Symmetry sectors of hard-core bosons on two triangles that share a side

The bonds ⟨ij⟩ are 1–2, 1–3, 2–3, 2–4, 3–4. N bosons, at most one to a site, have H = Σ [V nᵢnⱼ + t(bᵢ†bⱼ + bⱼ†bᵢ)]. Enclose the lowest eigenvalue E₀, and find its symmetry, for
  (a) N = 2; t = 1; V = 4 on 2–3 and 3 elsewhere
  (b) N = 2; t = 1 on 2–3 and 3 elsewhere; V = −4 on 2–3 and 8 elsewhere
  (c) N = 2; t = 1; V = 4
  (d) N = 2; t = 1 on 2–3 and 2 elsewhere; V = 8

Bounds are rounded outwards (lower ones down, upper ones up).

(a) Split the 6 states by their signs under the site swap (1 4)(2 3) and the site swap (1 4). In a sector, the amplitudes of a few configurations fix the rest, and each row below gives Hψ at one of them.

Sector (+ +), on 1100, 1001, 0110: [[4, 1, 1], [4, 0, 0], [4, 0, 4]]. Its characteristic polynomial is x³ − 8x² + 8x + 16. At x = −0.97 − u, it is −(u³ + 10.91u² + 26.3427u + 0.199…), which has no zero for u ≥ 0, and at x = −0.96 it has the other sign, about 0.062. So the lowest root lies between −0.97 and −0.96.

Sector (+ −), on 1100: one level, 2.

Sector (− +), on 1100: one level, 2.

Sector (− −), on 1100: one level, 4.

So −0.97 ≤ E₀ ≤ −0.96, in sector (+ +). Every level of the other sectors is at least 2.96 higher.

(b) Split the 6 states by their signs under the site swap (1 4)(2 3) and the site swap (1 4).

Sector (+ +), on 1100, 1001, 0110: [[9, 3, 3], [12, 0, 0], [12, 0, −4]]. Its polynomial is x³ − 5x² − 108x − 144. At x = −7.21 − u, it is −(u³ + 26.63u² + 120.0523u + 0.0458…), and at x = −7.2 it is 1.152. So the lowest root lies between −7.21 and −7.2.

Sector (+ −), on 1100: one level, 7.

Sector (− +), on 1100: one level, 7.

Sector (− −), on 1100: one level, 9.

So −7.21 ≤ E₀ ≤ −7.2, in sector (+ +). Every level of the other sectors is at least 14.20 higher.

(c) Split the 6 states by their signs under the site swap (1 4)(2 3) and the site swap (1 4).

Sector (+ +), on 1100, 1001, 0110: [[5, 1, 1], [4, 0, 0], [4, 0, 4]]. Its polynomial is x³ − 9x² + 12x + 16. At x = −0.81 − u, it is −(u³ + 11.43u² + 28.5483u + 0.156…), and at x = −0.8 it is 0.128. So the lowest root lies between −0.81 and −0.8.

Sector (+ −), on 1100: one level, 3.

Sector (− +), on 1100: one level, 3.

Sector (− −), on 1100: one level, 5.

So −0.81 ≤ E₀ ≤ −0.8, in sector (+ +). Every level of the other sectors is at least 3.80 higher.

(d) Split the 6 states by their signs under the site swap (1 4)(2 3) and the site swap (1 4).

Sector (+ +), on 1100, 1001, 0110: [[9, 2, 2], [8, 0, 0], [8, 0, 8]]. Its polynomial is x³ − 17x² + 40x + 128. At x = −1.76 − u, it is −(u³ + 22.28u² + 109.1328u + 0.510…), and at x = −1.75 it is about 0.58. So the lowest root lies between −1.76 and −1.75.

Sector (+ −), on 1100: one level, 7.

Sector (− +), on 1100: one level, 7.

Sector (− −), on 1100: one level, 9.

So −1.76 ≤ E₀ ≤ −1.75, in sector (+ +). Every level of the other sectors is at least 8.75 higher.